The saturation field of the Hubbard model on a two-dimensional net with triangles and two sites per cell

Spin-½ electrons move on an infinite two-dimensional lattice with sites A and B in each cell. Each cell's bonds, with the far end's cell offset in brackets, are of three types:
  α: A–B
  β: A–A(1,0), B–B(1,1)
  γ: B–A(1,0), A–B(1,1)
Each site has five bonds.

  H = −Σ_bonds t T_ij + Σ_sites U d_i,

with T_ij = Σ_σ (c†_iσ c_jσ + h.c.), n_i = n_i↑ + n_i↓ and d_i = n_i↑ n_i↓. Here t = 1 and U = 8. There is n = 1 electron per site. A field adds −ω times the total Sᶻ. What is the least ω = ω_c at which the state with all spins up is a ground state?

Bounds are rounded outwards (lower ones down, upper ones up), and Lanczos's values of Δ up. Percentages come from the printed bounds.

A lower bound on ω_c. The polarized state cannot hop, and is an eigenstate of H with energy 0 per site. If one flipped spin changes H by Δ, a dilute gas of them wins for ω < −Δ. Apply S⁻_A + S⁻_B, summed over the cells R with phase exp(ik·R) at k = (π, 0). Lanczos's recursion from this state has the diagonal elements 0, 8, 8, 8, 8 and squared couplings 16, 18, 140/9, 6278/315. Two vectors give Δ = 4 − √(16 + 16) ≤ −1.6568, and further ones −1.9619, −2.0251 and −2.0444.
A larger basis has every configuration, up to translation, that H reaches in a few steps from a flip within one site. With 138 of them, the lowest Δ is about −1.458 at k = (0, 0), −1.592 at (0, π/2), −1.802 at (0, π), −1.687 at (2π/3, −2π/3), −1.961 at (2π/3, 2π/3), −2.047 at (π, 0) and −1.872 at (π, π/2). At k = (π, 0) the proved bounds are:
steps | configurations | ω_c is at least
1 | 12 | 1.7350
2 | 38 | 1.9893
3 | 80 | 2.0378
4 | 138 | 2.0472
6 | 302 | 2.0494
9 | 668 | 2.0495
Going on to 822 configurations adds nothing at this precision.
The flip can also fall apart. A hole at k = (π, 0) changes H by at most −3.0000, and a distant down electron at k = (0, 0) by at most 3.0000, which together prove nothing.

An upper bound. Spread the terms of one cell of H − ωSᶻ − μ Σ n_i over equivalent places in a cluster operator h, or in several (I, II, …). The whole is then a positive sum of symmetric copies of these, so if all spins up is lowest in each, it is an exact ground state. The table has the least ω for which this was proved, with each type of term's total shared equally and with the shares optimized. In equal sharing, each of several clusters counts once for every symmetric copy that it has per cell. All sites are equivalent. Sites are named by position, so B10 is site B of cell (1,0).
row | sites | bonds | equal weights | optimized | excess over 2.0495 | seconds
(a) | A00 B00; A00 B11; A00 A10 | 1α; 1γ; 1β | 6.771 | 6.771 | 230% | <0.1
(b) | A00 B00 A10 | 1α 1β 1γ | 4.810 | 4.019 | 96% | 0.1
(c) | A00 B00 A10 B11 | 1α 2β 2γ | 3.708 | 3.613 | 76% | 0.1
(d) | A00 B00 A10 B11 A21 | 1α 2β 3γ | 4.391 | 3.322 | 62% | 0.4
(e) | A00 A11 B11 A21 B22 | 1α 2β 3γ | 4.713 | 3.329 | 62% | 0.4
(f) | A00 B00 A10 B11 A21 B21 | 2α 2β 4γ | 4.856 | 3.212 | 57% | 0.7
(g) | A00 B00 A10 B10 A20 B21 | 2α 3β 3γ | 4.660 | 3.033 | 48% | 1
(h) | A00 B00 A10 B10 B11 A21 B21 | 3α 3β 4γ | 4.343 | 3.125 | 52% | 3
(i) | A00 B00 B01 A11 B11 A21 B22 | 2α 3β 4γ | 5.020 | 2.941 | 43% | 3

Row (a), with sites numbered from 1 as listed, has bonds α 12 in I, γ 12 in II and β 12 in III. At ω = 6.78 and μ = 1.623, take
  h on I = −T_12 + 3.2(d_1 + d_2)/2 − 0.649(n_1 + n_2)/2 − 2.712(Sᶻ_1 + Sᶻ_2)/2.
  h on II = −2 T_12 + 6.4(d_1 + d_2)/2 − 1.299(n_1 + n_2)/2 − 5.424(Sᶻ_1 + Sᶻ_2)/2.
  h on III = −2 T_12 + 6.4(d_1 + d_2)/2 − 1.298(n_1 + n_2)/2 − 5.424(Sᶻ_1 + Sᶻ_2)/2.
All spins up has −2.005, −4.011 and −4.01. With Sᶻ lower by ½, 1, 3/2, … the lowest levels exceed that by about 0.003, 0.002, 1.36, 2.71 on I; 0.006, 0.004, 2.72, 5.42 on II; 0.005, 0.004, 2.72, 5.42 on III. So ω_c ≤ 6.78. The table's 6.771 has a separate certificate, not shown, with less rounded coefficients.

Row (b) has bonds α 12, β 13, γ 23. At ω = 4.02 and μ = 4.355, take
  h = −T_12 − 2 T_13 − 2 T_23 + 2.387 d_1 + 2.388 d_2 + 11.225 d_3 − 1.193 n_1 − 1.193 n_2 − 6.324 n_3 − 2.11 Sᶻ_1 − 2.109 Sᶻ_2 − 3.821 Sᶻ_3.
All spins up has −12.73. The levels exceed that by about 0.06, 0.0007, 0.67, 1.87, 5.68, 8.04. So ω_c ≤ 4.02. The table's 4.019 has a separate certificate.

Row (f) has bonds α 12 56, β 13 24, γ 14 23 36 45. At ω = 3.22 and μ = 3.164, take
  h = −0.948 T_12 − 0.052 T_56 − 2(T_13 + T_24)/2 − 1.431(T_14 + T_23)/2 − 0.569(T_36 + T_45)/2 + 7.86(d_1 + d_2)/2 + 8.054(d_3 + d_4)/2 + 0.086(d_5 + d_6)/2 − 2.473(n_1 + n_2)/2 − 3.809(n_3 + n_4)/2 − 0.046(n_5 + n_6)/2 − 3.136(Sᶻ_1 + Sᶻ_2)/2 − 2.918(Sᶻ_3 + Sᶻ_4)/2 − 0.386(Sᶻ_5 + Sᶻ_6)/2.
All spins up has −9.548. The levels exceed that by about 0.02, 0.003, 0.01, 0.07, 0.10, 0.19, 0.58, 1.31, 2.14, 3.36, 5.82, 6.44. So ω_c ≤ 3.22. The table's 3.212 has a separate certificate.

Row (g) has bonds α 12 34, β 13 35 46, γ 23 36 45. At ω = 3.04 and μ = 3.755, take
  h = −0.315 T_12 − 0.685 T_34 − 0.716 T_13 − 0.878 T_35 − 0.406 T_46 − 0.716 T_23 − 0.878 T_36 − 0.406 T_45 + 0.789 d_1 + 0.789 d_2 + 8.849 d_3 + 1.301 d_4 + 2.136 d_5 + 2.136 d_6 − 0.362 n_1 − 0.361 n_2 − 4.082 n_3 − 0.273 n_4 − 1.216 n_5 − 1.216 n_6 − 0.573 Sᶻ_1 − 0.572 Sᶻ_2 − 2.328 Sᶻ_3 − 0.751 Sᶻ_4 − 0.928 Sᶻ_5 − 0.928 Sᶻ_6.
All spins up has −10.55. The levels exceed that by about 0.08, 0.002, 0.18, 0.11, 0.24, 0.64, 1.09, 1.50, 2.16, 2.62, 5.31, 6.08. So ω_c ≤ 3.04. The table's 3.033 has a separate certificate.

Row (i) is best, and equal weights reach only 3.708. Result: 2.0495 ≤ ω_c ≤ 2.941. So no larger complex can lie more than 0.8915 per flip below the best of the trial states. The upper bound comes from row (i), by a separate certificate that is not shown.